Energy bounds for the spin-½ Heisenberg chain with bonds from the substitution A → AABB, B → AA

An infinite chain has spins Sₙ of length ½ (ħ = 1). A bond of type A adds Sₙ·Sₙ₊₁ to H, and one of type B adds −0.5 Sₙ·Sₙ₊₁. The letters are those of the infinite word that A → AABB, B → AA generates. Bound the ground-state energy per site, e.

Bounds are rounded outwards (lower ones down, upper ones up). Gaps come from the printed bounds.

The word begins AABBAABBAAAAAABBAABBAAAA. The letter counts transform by [[2, 2], [2, 0]], with leading eigenvalue 1 + √5, so A and B have frequencies (−1 + √5)/2 and (3 − √5)/2. Counting longer words in the substituted ones gives theirs likewise. Share each term equally among the windows of three spins that hold it. H is the sum of the windows' operators, so e is at least the mean of their lowest levels.

bonds | frequency | operator | lowest level
AA | (−5 + 3√5)/4 | 0.5 S₁·S₂ + 0.5 S₂·S₃ | −0.5
AB | (3 − √5)/4 | 0.5 S₁·S₂ − 0.25 S₂·S₃ | −(1 + 2√7)/16 ≈ −0.3932
BA | (3 − √5)/4 | −0.25 S₁·S₂ + 0.5 S₂·S₃ | −(1 + 2√7)/16 ≈ −0.3932
BB | (3 − √5)/4 | −0.25 S₁·S₂ − 0.25 S₂·S₃ | −0.125

So e ≥ −0.3876.

On four spins equal shares give −0.3822. Shares may depend on the word, if they still add up along the chain. These optimized and rounded ones do better:

bonds | frequency | operator | lowest level
AAA | −2 + √5 | 0.3 S₁·S₂ + 0.4 S₂·S₃ + 0.3 S₃·S₄ | −(5 + 2√7)/20 ≈ −0.5146
AAB | (3 − √5)/4 | 0.3 S₁·S₂ + 0.7 S₂·S₃ − 0.5 S₃·S₄ | −0.6222
ABB | (3 − √5)/4 | 0 | 0
BAA | (3 − √5)/4 | −0.5 S₁·S₂ + 0.7 S₂·S₃ + 0.3 S₃·S₄ | −0.6222
BBA | (3 − √5)/4 | 0 | 0

So e ≥ −0.3592.

On five spins equal shares give −0.3649. These optimized and rounded ones do better:

bonds | frequency | operator | lowest level
AAAA | (−6 + 3√5)/4 | 0.2 S₁·S₂ + 0.3 S₂·S₃ + 0.3 S₃·S₄ + 0.2 S₄·S₅ | −0.46921
AAAB | (−2 + √5)/4 | 0.2 S₁·S₂ + 0.5 S₂·S₃ + 0.8 S₃·S₄ − 0.5 S₄·S₅ | −0.86241
AABB | (3 − √5)/4 | 0 | 0
ABBA | (3 − √5)/4 | 0 | 0
BAAA | (−2 + √5)/4 | −0.5 S₁·S₂ + 0.8 S₂·S₃ + 0.5 S₃·S₄ + 0.2 S₄·S₅ | −0.86241
BAAB | (5 − 2√5)/4 | −0.5 S₁·S₂ + S₂·S₃ + S₃·S₄ − 0.5 S₄·S₅ | −(1 + √14)/4 ≈ −1.18541
BBAA | (3 − √5)/4 | 0 | 0

So e ≥ −0.3414.

From above, cut the chain into blocks in symmetrized ground states, so that cut bonds average to zero. For example, open blocks have ground energies −0.750 for A, −0.125 for B, −1.616 for AAA, −1.094 for AAB and −0.908 for ABB. Optimized cuts give e ≤ −0.255 for blocks of up to 2 spins, −0.304 for 4, −0.309 for 6, −0.320 for 8, −0.320 for 10, −0.3256 for 12 and −0.3256 for 14. With up to six, the main blocks are AABBA (24% of the spins), BAAB (18%) and AAAA (18%). After 6 substitutions A and B become blocks of 1344 and 832 spins that tile the chain with the frequencies of A and B. On them, matrix-product states of bond dimension 16 have energies of at most −446.77 and −275.69, so the mean energy over the mean length gives e ≤ −0.33212.

In the optimized lower bounds below, each window may pass to the next any operator on their common spins, which can beat the shares printed above. A gap is the distance to −0.33212, as a fraction of |e| ≈ 0.33212.

spins | words | equal shares | gap | optimized | gap | time
3 | 4 | −0.3876 | 17% | −0.3876 | 17% | 0.1 s
4 | 5 | −0.3822 | 15% | −0.3592 | 8.2% | 0.1 s
5 | 7 | −0.3649 | 9.9% | −0.3410 | 2.7% | 0.3 s
6 | 9 | −0.361 | 8.7% | −0.3388 | 2.0% | 0.6 s
7 | 11 | −0.356 | 7.2% | −0.3367 | 1.4% | 1 s
8 | 12 | −0.353 | 6.3% | −0.33262 | 0.15% | 5 s

Hence −0.33262 ≤ e ≤ −0.33212. The lower bound comes from the optimized windows of eight spins in this table, by a separate certificate that is not printed.